The saturation field of the Kondo lattice model on the triangular lattice

Spin-½ electrons move on an infinite two-dimensional lattice. Each site i also has a localized spin ½, labelled i′. The bond vectors, in the lattice basis, are (1,0), (0,1), (1,1). Each site has six bonds.

  H = −Σ_bonds t T_ij + Σ_sites J_K S_i·S_i′,

with T_ij = Σ_σ (c†_iσ c_jσ + h.c.), n_i = n_i↑ + n_i↓ and S_i the spin at i. Here t = 1 and J_K = 2. There is n = 1 electron per site. A field adds −ω times the total Sᶻ. What is the least ω = ω_c at which the state with all spins up is a ground state?

Bounds are rounded outwards (lower ones down, upper ones up), and Lanczos's values of Δ up; a tiny safety margin can shift even round values. Percentages come from the printed bounds.

A lower bound on ω_c. The polarized state cannot hop, and is an eigenstate of H with energy 0.5 per site. If one flipped spin changes H by Δ, a dilute gas of them wins for ω < −Δ. Apply S⁻_i, summed over the cells R with phase exp(ik·R) at k = (0, π). Lanczos's recursion from this state has the diagonal elements −1, −1, −1, −1, −1 and squared couplings 17, 320/17, 1392/85, 6953/435. Two vectors give Δ = −1 − √(0 + 17) ≤ −5.1231, and further ones −6.9852, −7.7948 and −8.1926.
A larger basis has every configuration, up to translation, that H reaches in a few steps from a flip within one site. With 128 of them, the lowest Δ is about −2.000 at k = (0, 0), −6.460 at (0, π/2), −8.718 at (0, π), −4.865 at (π/3, −π/3), −7.685 at (2π/3, −2π/3), −9.678 at (2π/3, 2π/3) and −9.099 at (π, π/2). At k = (2π/3, 2π/3) the proved bounds are:
steps | configurations | ω_c is at least
1 | 8 | 6.5324
2 | 20 | 8.3287
3 | 38 | 9.0345
4 | 62 | 9.3746
6 | 128 | 9.6776
9 | 272 | 9.8412
12 | 470 | 9.9058
The flip can also fall apart. A hole at k = (2π/3, 2π/3) changes H by at most −3.4999, and a distant down electron at k = (0, 0) by at most −6.5000, so ω_c ≥ 9.9999, which is better.

An upper bound. Spread the terms of one cell of H − ωSᶻ − μ Σ n_i over equivalent places in a cluster operator h. The whole is then a positive sum of symmetric copies of h, so if all spins up is lowest in each, it is an exact ground state. The table has the least ω for which this was proved, with each type of term's total shared equally and with the shares optimized. Sites are named by position, so 10 is the site at (1,0).
row | sites | bonds | equal weights | optimized | excess over 9.9999 | seconds
(a) | 00 01 | 1 | 13.042 | 13.042 | 30% | <0.1
(b) | 00 01 11 | 3 | 10.038 | 10.038 | 0.38% | 0.1
(c) | 00 01 10 11 | 5 | 10.920 | 10.028 | 0.28% | 0.6

Row (a), with sites numbered from 1 as listed, has bonds 12. At ω = 13.05 and μ = 0, take
  h = −3 T_12 + 2(S_1·S_1′ + S_2·S_2′)/2 − 13.05(Sᶻ_1 + Sᶻ_2)/2 − 13.05(Sᶻ_1′ + Sᶻ_2′)/2.
All spins up has −12.55. With Sᶻ lower by ½, 1, 3/2, … the lowest levels exceed that by about 0.01, 0.004, 5.76, 6.48, 12.28, 13.05, 19.59, 26.10. So ω_c ≤ 13.05. The table's 13.042 has a separate certificate, not shown, with less rounded coefficients.

Row (b) has bonds 12 13 23. At ω = 10.04 and μ = −1.482, take
  h = −3(T_12 + T_13 + T_23)/3 + 2(S_1·S_1′ + S_2·S_2′ + S_3·S_3′)/3 + 1.482(n_1 + n_2 + n_3)/3 − 10.04(Sᶻ_1 + Sᶻ_2 + Sᶻ_3)/3 − 10.04(Sᶻ_1′ + Sᶻ_2′ + Sᶻ_3′)/3.
All spins up has −8.058. The levels exceed that by about 0.0007, 0.001, 0.001, 2.77, 3.31, 5.94, 6.66, 9.46, 10.04, 13.39, 16.73, 20.08. So ω_c ≤ 10.04. The table's 10.038 has a separate certificate.

Row (c) is best, and equal weights reach only 10.038. Result: 9.9999 ≤ ω_c ≤ 10.028. So no larger complex can lie more than 0.0281 per flip below the best of the trial states. The upper bound comes from row (c), by a separate certificate that is not shown.